Handy–Bessis bounds for the potential 0.5/r + 2r² (five dimensions, ℓ = 1)

A particle in five dimensions has H = p² + V(r), with V = 0.5/r + 2r² and ħ = 2m = 1. Its angular momentum is ℓ = 1. Bound the lowest level of this sector, E₀.

Bounds, including derived ones, are rounded outwards (lower ones down, upper ones up). Widths and widening factors come from the printed numbers.

The reduced radial function u obeys −u″ + Uu = Eu, with U = 6r⁻² + 0.5r⁻¹ + 2r², and vanishes at the origin like r³. The lowest state has no node, so μₜ = ∫rᵗ Gu dr, with G = r³, are the moments of a positive measure. For a test function Gh, (H − E)Gh = GR with
  R = −h″ − 6r⁻¹h′ + (2r² + 0.5r⁻¹ − E)h.
At E = E₀, ∫GRu dr = 0. Taking h = rᵗ gives
  2μₜ₊₂ − Eμₜ + 0.5μₜ₋₁ − t(t + 5)μₜ₋₂ = 0
With μ₀ = 1, in terms of E, μ₁ and μ₋₁,
  μ₂ = 0.5E − 0.25μ₋₁
  μ₃ = −0.25 + 0.5Eμ₁ + 3μ₋₁
  μ₄ = 7 + 0.25E² − 0.25μ₁ − 0.125Eμ₋₁
  μ₅ = (−4E + 192μ₁ + 4E²μ₁ + μ₋₁ + 24Eμ₋₁)/16

Their Hankel matrix must be positive, also when weighted by r⁻¹. For instance,
  μ₂ − μ₁² = 0.5E − 0.25μ₋₁ − μ₁² ≥ 0
  μ₁μ₃ − μ₂² = (−4E² − 4μ₁ + 4Eμ₋₁ + 8Eμ₁² + 48μ₁μ₋₁ − μ₋₁²)/16 ≥ 0
Where that fails, some h has R > 0, which the integral above forbids at E₀. At E = 8.2,
  h = r² − 5r + 6.74
  h′ = 2r − 5
  h″ = 2
  R = 2r⁴ − 10r³ + 5.28r² + 41.5r − 71.768 + 33.37r⁻¹
R is positive for r > 0, with minimum 0.20 at r ≈ 2.50. As h > 0 too, the local energy E + R/h exceeds E, and E₀ > 8.2 (Barta).
At E = 10.5,
  h = r⁶ − 16r⁵ + 101.5r⁴ − 316r³ + 467r² − 208r − 109.06
  h′ = 6r⁵ − 80r⁴ + 406r³ − 948r² + 934r − 208
  h″ = 30r⁴ − 320r³ + 1218r² − 1896r + 934
  R = 2r⁸ − 32r⁷ + 192.5r⁶ − 463.5r⁵ − 205.75r⁴ + 3752.75r³ − 8933.62r² + 10001.5r − 5496.87 + 1193.47r⁻¹
R is positive for r > 0, with minimum 0.25 at r ≈ 1.70. Here h changes sign at r ≈ 2.81. Kept only where h < 0, so that hR < 0, the test function is a trial state of energy below E, so E₀ < 10.5.
The table has the best bounds found as more moments are used, each with an exactly checked h. Diagonalization guides the search for E. The interval's width is relative to the first excitation energy in this sector, E₁ − E₀ ≈ 5.63.

moments up to | matrix size | E₀ | width | seconds
r² | 2 | ≥ 1.4 | — | 0.02
r⁴ | 3 | ≥ 8.3 | — | 0.03
r⁶ | 4 | [9.80, 15.0] | 0.92 | 0.04
r⁸ | 5 | [9.84, 10.40] | 0.099 | 0.04
r¹⁰ | 6 | [10.18, 10.34] | 0.028 | 0.05
r¹² | 7 | [10.249, 10.272] | 0.0041 | 0.05
r¹⁴ | 8 | [10.2506, 10.2566] | 0.0011 | 0.05
r¹⁶ | 9 | [10.2549, 10.2561] | 2.1×10⁻⁴ | 0.08
r²⁰ | 11 | [10.255413, 10.255447] | 6.0×10⁻⁶ | 0.1
r²⁴ | 13 | [10.25544106, 10.25544172] | 1.2×10⁻⁷ | 0.1

With moments up to r⁸: leaving out the matrix weighted by r⁻¹ widens the interval to [4.2, 20.0], by a factor of 28. Any positive factor may multiply both the measure and the test function, which changes the recursion. With moments up to r⁸, and factors scaled to the diagonalized state's size:

factor | E₀ | width
exp(−r) | [10.19, 10.47] | 0.050
exp(−2r) | [10.15, 10.302] | 0.027
exp(−6r) | [10.20, 11.0] | 0.14
exp(−0.3r²) | [10.236, 10.284] | 0.0085
exp(−0.7r²) | [10.255424, 10.255453] | 5.2×10⁻⁶
exp(−2r²) | ≤ 11.3 | —

With the factor exp(−0.7r²),
  R = −h″ + (2.8r − 6r⁻¹)h′ + (0.04r² + 9.8 + 0.5r⁻¹ − E)h
  0.04μₜ₊₂ + [1.4(2t + 7) − E]μₜ + 0.5μₜ₋₁ − t(t + 5)μₜ₋₂ = 0
At E = 10.22,
  h = r² + 300r + 13000
  h′ = 2r + 300
  h″ = 2
  R = 0.04r⁴ + 12r³ + 525.18r² + 714.5r − 5324 + 4700r⁻¹
R is positive for r > 0, with minimum 94 at r ≈ 1.43. Also h > 0, so E₀ > 10.22.
At E = 10.27,
  h = r² − 4r − 46
  h′ = 2r − 4
  h″ = 2
  R = 0.04r⁴ − 0.16r³ + 3.29r² − 8.82r + 5.62 + r⁻¹
R is positive for r > 0, with minimum 0.12 at r ≈ 1.49. Here h changes sign at r ≈ 9.07, so E₀ < 10.27.

moments up to | E₀ with this factor | width | seconds
r² | ≥ 10.207 | — | 0.02
r⁴ | [10.227, 10.265] | 0.0067 | 0.04
r⁶ | [10.25509, 10.25573] | 1.1×10⁻⁴ | 0.04
r⁸ | [10.255424, 10.255453] | 5.2×10⁻⁶ | 0.05
r¹⁰ | [10.2554404, 10.2554419] | 2.7×10⁻⁷ | 0.05

Together, these bounds put E₀ in [10.25544106, 10.25544172].

Perturbation theory about the Coulomb potential −12/r, whose lowest state is r³ exp(−2r), multiplies that state by 1 + h₁ + h₂ + …, with
  h₁ = (25r − 6r² − 2r³)/12
  h₂ = (13205r² − 4765r³ − 695r⁴ + 552r⁵ + 80r⁶)/5760
Its partial sums, of the terms as rounded, compare with the best bounds on E₀ as follows.

order | energy term | sum | (sum − nearer bound)/(E₁ − E₀)
0 and 1 | 34/3 ≈ 11.33 | 11.33 | 0.19
2 | −3487/576 ≈ −6.05 | 5.28 | −0.88
3 | 158893/3072 ≈ 51.72 | 57.00 | 8.3
4 | ≈ −669.31 | −612.31 | −110

Let E* be the lowest level for ℓ = 2. With test functions r⁴ exp(−0.7r²) h,
  R = −h″ + (2.8r − 8r⁻¹)h′ + (0.04r² + 12.6 + 0.5r⁻¹ − E)h
  0.04μₜ₊₂ + [1.4(2t + 9) − E]μₜ + 0.5μₜ₋₁ − t(t + 7)μₜ₋₂ = 0
  μ₂ = −315 + 25E − 12.5μ₋₁
  μ₃ = −12.5 − 385μ₁ + 25Eμ₁ + 200μ₋₁
  μ₄ = 143775 − 19250E + 625E² − 12.5μ₁ + 5687.5μ₋₁ − 312.5Eμ₋₁
At E = 13,
  h = r² + 5000
  h′ = 2r
  h″ = 2
  R = 0.04r⁴ + 205.2r² + 0.5r − 2018 + 2500r⁻¹
R is positive for r > 0, with minimum 37 at r ≈ 1.83. Also h > 0, so E* > 13.
At E = 13.043,
  h = r² − 4r − 60
  h′ = 2r − 4
  h″ = 2
  R = 0.04r⁴ − 0.16r³ + 2.757r² − 8.928r + 6.58 + 2r⁻¹
R is positive for r > 0, with minimum 0.035 at r ≈ 1.84. Here h changes sign at r ≈ 10.0, so E* < 13.043.
Moments up to r¹⁰ put E* in [13.03359362, 13.03359414], and E* − E₀ in [2.77815190, 2.77815308].